Raising a 2-RDM bound without knowing the answer: 6 electrons in 7 orbitals of the benzenium ion with its C3–H9 bond stretched to 2.75 Å

The benzenium ion (C₆H₇⁺, SMILES C1=C[CH+]C=CC1, with its heavy atoms numbered from the left), with its C3–H9 bond stretched from 1.08 to 2.75 Å. Bond lengths in Å: C1–C2, C4–C5 1.37; C2–C3, C3–C4 1.40. We keep 6 electrons in 7 localized RHF/6-31G orbitals, and freeze the other 36. Filled in the mean field: 1 = σ(C4–C5), 2 = π(C1–C2–C3), 3 = π(C3–C4–C5). Empty: 4 = π*(C1–C2), 5 = π*(C4–C5), 6 = π*(C2–C3–C4), 7 = σ*(C4–C5).

H = Σ h_pq E_pq + ½ Σ (pq|rs)(E_pq E_rs − δ_qr E_ps), where E_pq = a_p†a_q + b_p†b_q, and a and b annihilate up and down electrons. Our bounds are for this finite model, defined by these rounded integrals, with h_pq = h_qp, (pq|rs) = (qp|rs) = (rs|pq) and all others zero. Repulsion integrals under 15 were replaced by their mean field. All energies are in millihartree.
h11 = −3128, h22 = −1890, h33 = −2347, h44 = −1508, h55 = −2078, h66 = −1765, h77 = −1880, h17 = −55, h23 = −51, h24 = 30, h25 = −65, h26 = 67, h34 = −85, h35 = −30, h36 = −142, h45 = −20, h46 = −119, h56 = 5
(11|11) = 744, (11|22) = 214, (11|33) = 467, (11|44) = 207, (11|55) = 504, (11|66) = 302, (11|77) = 673, (22|22) = 411, (22|33) = 225, (22|44) = 412, (22|55) = 209, (22|66) = 330, (22|77) = 211, (33|33) = 411, (33|44) = 209, (33|55) = 412, (33|66) = 330, (33|77) = 459, (44|44) = 495, (44|55) = 208, (44|66) = 271, (44|77) = 204, (55|55) = 495, (55|66) = 271, (55|77) = 511, (66|66) = 501, (66|77) = 307, (77|77) = 663
(13|13) = 50, (15|15) = 25, (17|17) = 148, (24|24) = 110, (26|26) = 60, (35|35) = 110, (36|36) = 60, (37|37) = 22, (46|46) = 21, (56|56) = 21, (57|57) = 38
(11|25) = 35, (11|26) = −28, (11|34) = 41, (11|36) = 88, (11|46) = 22, (11|56) = 35, (22|24) = −30, (22|25) = −30, (22|26) = 45, (22|34) = −22, (22|36) = −38, (22|46) = −34, (22|56) = −16, (33|17) = 28, (33|25) = 22, (33|26) = −38, (33|34) = 30, (33|35) = 30, (33|36) = 45, (33|46) = 16, (33|56) = 34, (44|23) = −15, (44|24) = 46, (44|25) = −31, (44|26) = 64, (44|34) = −37, (44|36) = −21, (44|46) = −19, (44|56) = −17, (55|17) = −38, (55|23) = −15, (55|25) = 37, (55|26) = −21, (55|34) = 31, (55|35) = −46, (55|36) = 64, (55|46) = 17, (55|56) = 19, (66|17) = 43, (66|23) = 44, (66|24) = −57, (66|26) = −68, (66|35) = 57, (66|36) = −68, (66|45) = 19, (77|25) = 35, (77|26) = −30, (77|34) = 40, (77|36) = 83, (77|46) = 22, (77|56) = 39
(13|16) = 22, (13|57) = 39, (15|37) = 21, (16|57) = 16, (17|35) = 96, (17|45) = 17, (17|56) = 35, (23|24) = −18, (23|26) = −18, (23|35) = 18, (23|36) = −18, (24|45) = −19, (24|46) = 36, (26|36) = 20, (26|46) = −20, (35|45) = 19, (35|56) = 36, (36|56) = 20

We want a good lower bound on the energy E of the lowest singlet, and will compare with a trial state only at the end. The variational 2-RDM (two-electron reduced density matrix) lower bound, or bootstrap, is a semidefinite program. Its unknowns are the one- and two-body moments (expectation values), and it minimizes ⟨H⟩ under conditions that the true state meets. The moments that it finds, the minimizer, need not be those of any state. They can be taken real, and averaged over spin rotations and the changes of orbitals' signs that leave H unchanged. We start with the sum rules ⟨N⟩ = 6, ⟨E_pq N⟩ = 6⟨E_pq⟩ and ⟨S²⟩ = 0, and with ⟨O†O⟩ ≥ 0 for every O that removes two electrons (the P condition), adds two (Q) or moves one (G). At each step we try further conditions, going on to larger ones, up to a limit, if none gains much. We shortlist them by their results, and from that list keep the cheapest that gains at least two thirds as much as the best.

For orbital 1, say, α1 = a1†a1, β1 = b1†b1, α1′ = 1 − α1, n1 = E11, m1 = 2 − n1, S1 is its spin, and z1, s1 and d1 project on zero, single and double occupation. Numbers are computed in floating point unless they are called proved. Proved bounds are rounded outwards. Unproved energies and gains can be off by 1 in their last digit, as we round them so that they add up. Working uses the printed numbers, an expectation value given without working uses the unrounded moments, and a 0 may be a small number rounded.

Step 1. P, Q and G give −9711.972. We show a few of the moments, rounded, in units of 10⁻⁴.
moment | meaning | minimizer
m3 | holes in π(C3–C4–C5) | 807
m2 | holes in π(C1–C2–C3) | 750
n5 | electrons in π*(C4–C5) | 595
m2n4 | holes in π(C1–C2–C3) times electrons in π*(C1–C2) | 1052
m3n5 | holes in π(C3–C4–C5) times electrons in π*(C4–C5) | 1038
m3n6 | holes in π(C3–C4–C5) times electrons in π*(C2–C3–C4) | 627
S1·S7 | spin correlation of σ(C4–C5) and σ*(C4–C5) | −52
S1·S3 | spin correlation of σ(C4–C5) and π(C3–C4–C5) | −52
S3·S5 | spin correlation of π(C3–C4–C5) and π*(C4–C5) | −46
E42² | a pair from π(C1–C2–C3) to π*(C1–C2) | −3051
E53² | a pair from π(C3–C4–C5) to π*(C4–C5) | −2760
E63² | a pair from π(C3–C4–C5) to π*(C2–C3–C4) | −1813

Erdahl's T1 condition is ⟨O†O + OO†⟩ ≥ 0 for any sum O of products of three annihilators. The three-body terms cancel. T2 is like T1, but for products of a creator followed by two annihilators. The negative eigenvalues of the whole T1 matrix, over spin orbitals, add up to −1624 in those units, with most weight on products of the orbitals 246 (12%), 127 (6%), 135 (6%) and 335 (6%). Those of T2 add up to −8145, led by 6†35 (3%), 2†23 (3%), 3†24 (2%) and 5†36 (2%).

To find the numbered tests, we scan thousands of simple inequalities at the minimizer, and pick a few that it breaks, favouring short ones with a large estimated gain.

(1) The spin of σ(C4–C5) can't pair fully with π(C3–C4–C5) and σ*(C4–C5) at once. They have spin j ≤ 1, and its product with a spin ½ is at least −(j + 1)/2. So S1·(S3 + S7) ≥ −s1.
⟨s1 + S1·S3 + S1·S7⟩ = 79 + (−52) + (−52) = −25, which is impossible.

(2) The spin of π*(C4–C5) can couple to σ(C4–C5) only while that holds one electron, and S1·S5 is −¾ in a singlet and ¼ in a triplet. So S1·S5 ≤ ¼ s1.
⟨¼ s1 − S1·S5⟩ = ¼(79) − 37 = −17.25, which is impossible.

T2′ extends T2 by letting each of its two squares add its own single annihilators, on any of the same orbitals, to O. Braces limit O to some orbitals. Three sets in braces give the orbitals for each of O's three factors. Doublet or quartet limits O to that spin. We can ask that a few orbitals have a positive reduced density matrix, with only the electron numbers and spins that the other orbitals can complete. Its higher moments are new unknowns, shared with any other condition on those orbitals.
A condition's cost is its number of Lagrange multipliers: one for an equation or inequality, and r(r + 1)/2 for each spin block with r rows, which makes 3724 for P, Q and G. Its least eigenvalue is that of its matrix at the current minimizer, in the moments' units, with a row for each distinct product of operators. Its gain is the rise in the bound when we add it and solve again. A density matrix has a row for each allowed state. Higher moments are chosen to make the least eigenvalue as large as possible, even where kept conditions share them.
To search for good orbitals for a type of condition, we estimate the gains of many choices, solve with up to three of the most promising, and list the best. Other candidates may just take the orbitals of a numbered test. In all we solve with 18 conditions, and list 8.
condition | cost | least eigenvalue | gain
(1) alone | 1 | – | 0.123
(2) alone | 1 | – | 0.132
(2) for every choice of orbitals | 42 | – | 0.149
T2′ on {1,5} | 81 | −30 | 0.102
density matrix of {2,3,6} | 105 | −5.4 | 1.063
T1 on {2,3,4,6} | 220 | −80 | 1.788
quartet T2 on {2,3,4,6} | 300 | −81 | 1.354
T2′ on {2,4,6}†{2,3,6}{2,3,6} | 675 | −54 | 0.757
We keep T1 on {2,3,4,6}, and the bound rises to −9710.184.

Step 2. From here on we mostly pick moments that have changed a lot, or that a test below depends on.
moment | meaning | last minimizer | minimizer
m1 | holes in σ(C4–C5) | 173 | 168
m2n6 | holes in π(C1–C2–C3) times electrons in π*(C2–C3–C4) | 591 | 385
n4n6 | electrons in π*(C1–C2) times electrons in π*(C2–C3–C4) | 206 | 32
E52 | an electron from π(C1–C2–C3) to π*(C4–C5) | −190 | −330
E51E73 | electrons from σ(C4–C5) to π*(C4–C5) and from π(C3–C4–C5) to σ*(C4–C5) | 60 | 47

The negative eigenvalues of T1 add up to −1054, led by 157 (7%), 246 (7%), 135 (6%) and 335 (6%). Those of T2 add up to −6023, led by 5†35 (3%), 5†36 (3%), 6†35 (3%) and 2†35 (3%).

(3) An odd number of electrons in π(C3–C4–C5) leaves a net spin. With Y = m3 − 1 and T = 2 S1 + S3 + 2 S7, Y + 2Tz is odd, so its square is at least 1, and averaging over rotations gives 3Y² + 4T² ≥ 3.
⟨Y²⟩ = ⟨1 − m3 + 2 z3⟩ = 10000 − 714 + 2(284) = 9854
⟨T²⟩ = ⟨3 s1 + ¾ s3 + 3 s7 + 4 S1·S3 + 8 S1·S7 + 4 S3·S7⟩ = 3(77) + ¾(146) + 3(74) + 4(−50) + 8(−52) + 4(29) = 62.5
⟨3Y² + 4T² − 3⟩ = 3(9854) + 4(62.5) − 30000 = −188, which is impossible.

(4) W = 3 S1·S7 − 5 S1·S5 vanishes unless σ(C4–C5) has an unpaired electron. If only orbital 7 has one too, W ≥ −9/4, and if only 5 has, W ≥ −5/4. If both have, W is −½ in the quartet and −3 or 4 in the doublets. So W ≥ −3 s1.
⟨3 s1 + 3 S1·S7 − 5 S1·S5⟩ = 3(77) + 3(−52) − 5(34) = −95, which is impossible.

We solve with 24 conditions, and list 11.
condition | cost | least eigenvalue | gain
(4) alone | 1 | – | 0.124
quartet T2 on {1,3,7} | 45 | −14 | 0.337
density matrix of {1,5,7} | 105 | −1.9 | 0.747
(3) for every choice of orbitals | 105 | – | 0.085
T1 on {2,3,5,6} | 220 | −49 | 0.559
T1 on {1,3}{5,7}{1,6,7} | 246 | −21 | 0.581
quartet T2 on {2,3,4,6} | 300 | −18 | 0.196
T1 on {2,3,4,5,6} | 875 | −64 | 1.562
T2′ on {2,3,5,6}†{5,6}{3,5,6} | 898 | −28 | 0.393
density matrix of {1,3,5,7} | 902 | −0.70 | 1.383
quartet T2 on {2,3,4,5,6} | 1275 | −62 | 1.730
The last addition has cut the gain of quartet T2 on {2,3,4,6} from 1.354 to 0.196. We keep T1 on {2,3,4,5,6}, and the bound rises to −9708.622.

Step 3.
moment | meaning | last minimizer | minimizer
m1m3 | holes in σ(C4–C5) times holes in π(C3–C4–C5) | 169 | 134
m2m3 | holes in π(C1–C2–C3) times holes in π(C3–C4–C5) | 448 | 286
m2n5 | holes in π(C1–C2–C3) times electrons in π*(C4–C5) | 425 | 276
m3n7 | holes in π(C3–C4–C5) times electrons in σ*(C4–C5) | 157 | 165
E73² | a pair from π(C3–C4–C5) to σ*(C4–C5) | −427 | −565

The negative eigenvalues of T1 add up to −440, led by 137 (19%), 157 (14%), 135 (9%) and 127 (7%). Those of T2 add up to −3301, led by 5†37 (3%), 3†35 (3%), 7†17 (3%) and 5†35 (3%).

(5) An odd number of electrons in σ(C4–C5), π(C3–C4–C5) and σ*(C4–C5) leaves a net spin. With Y = m1 + m3 − n7 − 1 and T = S1 + S3 + S7, Y + 2Tz is odd, so 3Y² + 4T² ≥ 3.
⟨Y²⟩ = ⟨1 − m1 − m3 + 3 n7 + 2 z1 + 2 z3 + 2 d7 + 2 m1m3 − 2 m1n7 − 2 m3n7⟩ = 10000 − 163 − 682 + 3(163) + 2(45) + 2(286) + 2(44) + 2(134) − 2(241) − 2(165) = 9850
⟨T²⟩ = ⟨¾ s1 + ¾ s3 + ¾ s7 + 2 S1·S3 + 2 S1·S7 + 2 S3·S7⟩ = ¾(72) + ¾(109) + ¾(74) + 2(−41) + 2(−52) + 2(30) ≈ 65
⟨3Y² + 4T² − 3⟩ = 3(9850) + 4(65) − 30000 = −190, which is impossible.

We solve with 9 conditions, and list 5.
condition | cost | least eigenvalue | gain
(5) for every choice of orbitals | 35 | – | 0.202
T1 on {5,7}{1,2,3}{1,5,6,7} | 686 | −26 | 1.232
quartet T2 on {2,3,4,5,6} | 1275 | −20 | 0.762
T2′ on {1,5,7}†{1,2,3}{1,3,7} | 1549 | −25 | 0.951
T1 on {1,2,3,5,6,7} | 2695 | −28 | 1.690
We keep T1 on {5,7}{1,2,3}{1,5,6,7}, and the bound rises to −9707.390.

Step 4.
moment | meaning | last minimizer | minimizer
n7 | electrons in σ*(C4–C5) | 163 | 152
m1n4 | holes in σ(C4–C5) times electrons in π*(C1–C2) | 116 | 183
S2·S5 | spin correlation of π(C1–C2–C3) and π*(C4–C5) | −44 | −27
S3·S7 | spin correlation of π(C3–C4–C5) and σ*(C4–C5) | 30 | 19
E53² | a pair from π(C3–C4–C5) to π*(C4–C5) | −2711 | −2758

The negative eigenvalues of T1 add up to −297, led by 147 (17%), 167 (11%), 135 (8%) and 137 (7%). Those of T2 add up to −2661, led by 2†14 (4%), 4†24 (3%), 5†35 (3%) and 5†17 (2%).

(6) This tests the spins and occupations of σ(C4–C5), π(C3–C4–C5) and σ*(C4–C5) with the T2 operators u = b1†a1a3 and v = b7†a3a7, writing (u,v) for ⟨u†v + vu†⟩.
(u,u) = ⟨α1β1′α3 + α1′β1α3′⟩ = ⟨½ m1 − z1 + ⅔ S1·S3⟩ = ½(168) − 46 + ⅔(−32) ≈ 16.7
(v,v) = ⟨α3α7β7′ + α3′α7′β7⟩ = ⟨½ n7 − d7 + ⅔ S3·S7⟩ = ½(152) − 37 + ⅔(19) ≈ 52
(u,v) = ⟨a1†b7†b1a7⟩ = ⟨−⅔ S1·S7⟩ = −⅔(−51) = 34
For O = 3u − 2v, (O,O) = 9(16.7) + 4(52) − 12(34) ≈ −50, which is impossible.

We solve with 13 conditions, and list 9.
condition | cost | least eigenvalue | gain
(6) for every choice of orbitals | 210 | – | 0.075
T2 on {1,3,7} | 423 | −3.9 | 0.055
T2′ on {1,5,7}†{1,7}{1,3,5,7} | 1110 | −11 | 0.384
T1 on {1,2,3,5,6,7} | 2695 | −10 | 0.458
T2′ on {1,3,5,7} | 2928 | −15 | 0.517
T1 on {1,3,6}{1,3,4,5,6}{2,3,4,5,6,7} | 3646 | −22 | 0.451
all of T1 | 6958 | −24 | 0.861
T2′ on {1,3,4,5,7}†{1,2,3,5}{1,3,5,7} | 9403 | −20 | 0.691
T2 on {1,3,4,5,6,7}†{3,5,6,7}{1,2,5,6,7} | 20961 | −27 | 1.109
We keep all of T1, and the bound rises to −9706.529.

Step 5.
moment | meaning | last minimizer | minimizer
n7 | electrons in σ*(C4–C5) | 152 | 149
m1m2 | holes in σ(C4–C5) times holes in π(C1–C2–C3) | 196 | 66
m2n7 | holes in π(C1–C2–C3) times electrons in σ*(C4–C5) | 158 | 39
S1·S7 | spin correlation of σ(C4–C5) and σ*(C4–C5) | −51 | −52
E53² | a pair from π(C3–C4–C5) to π*(C4–C5) | −2758 | −2765

(7) W = 8 S1·S7 + 5 S5·S7 vanishes unless σ*(C4–C5) has an unpaired electron. If only orbital 1 has one too, W ≥ −6, and if only 5 has, W ≥ −15/4. If both have, W is 13/4 in the quartet and −27/4 or ¼ in the doublets. So W ≥ −(27/4) s7.
⟨(27/4) s7 + 8 S1·S7 + 5 S5·S7⟩ = (27/4)(79) + 8(−52) + 5(−33) ≈ −48, which is impossible.

The stability condition is ⟨[O†, [H, O]]⟩ ≥ 0 for every combination O of the E_pq, which keeps N and S and so can't lower the energy.
We solve with 4 conditions, and list 3.
condition | cost | least eigenvalue | gain
(7) for every choice of orbitals | 210 | – | 0.088
density matrix of {3,4,5,6} | 902 | −0.36 | 0.294
stability condition | 1225 | – | 0.000
We keep the density matrix of {3,4,5,6}, and the bound rises to −9706.235.

We stop here, as the conditions' gains have become small next to their total so far.

How much is still missing? The bound has risen by 5.737, while the sum of T2's negative eigenvalues, in units of 10⁻⁴, has gone from −8145 to −584. But that sum can't see what T2 itself misses, so a small one doesn't mean a small gap. To know, we need an upper bound.
A configuration lists the number of electrons in each orbital. The upper bound comes from a trial state, here the lowest singlet eigenvector, at −9704.881. Its main configurations, with their weights rounded down, are 2220000 93.3%, 2022000 2.1%, 2200200 1.8%, 1210101 0.74%, 2020020 0.34%, 2200020 0.32%. So the gap was 7.091 and is now 1.354, with 81% of it closed.

These five additions cost 9641. Leaving out each addition in turn would lose 0.000, 0.000, 0.000, 0.768 and 0.294. So T1 on {2,3,4,5,6}, for one, could now be dropped. For comparison, P, Q and G would leave 1.648 with all of T1 at a cost of 6958, or 0.204 with all of T2′ at a cost of 74781.

For the conditions that we kept, the Lagrange multipliers write H as a constant plus terms with nonnegative expectation values (a sum-of-squares certificate, too long to print). Rounding them and the trial state, checking in exact arithmetic and rounding the result outwards proves −9706.235 ≤ E ≤ −9704.881.
Evaluating the certificate in the trial state shows where the remaining gap is, rounded so as to add up: 0.230 in P, 0.053 in Q, 0.548 in G, 0.415 in all of T1 and 0.108 in the density matrix of {3,4,5,6}. The other conditions have under 0.001 each.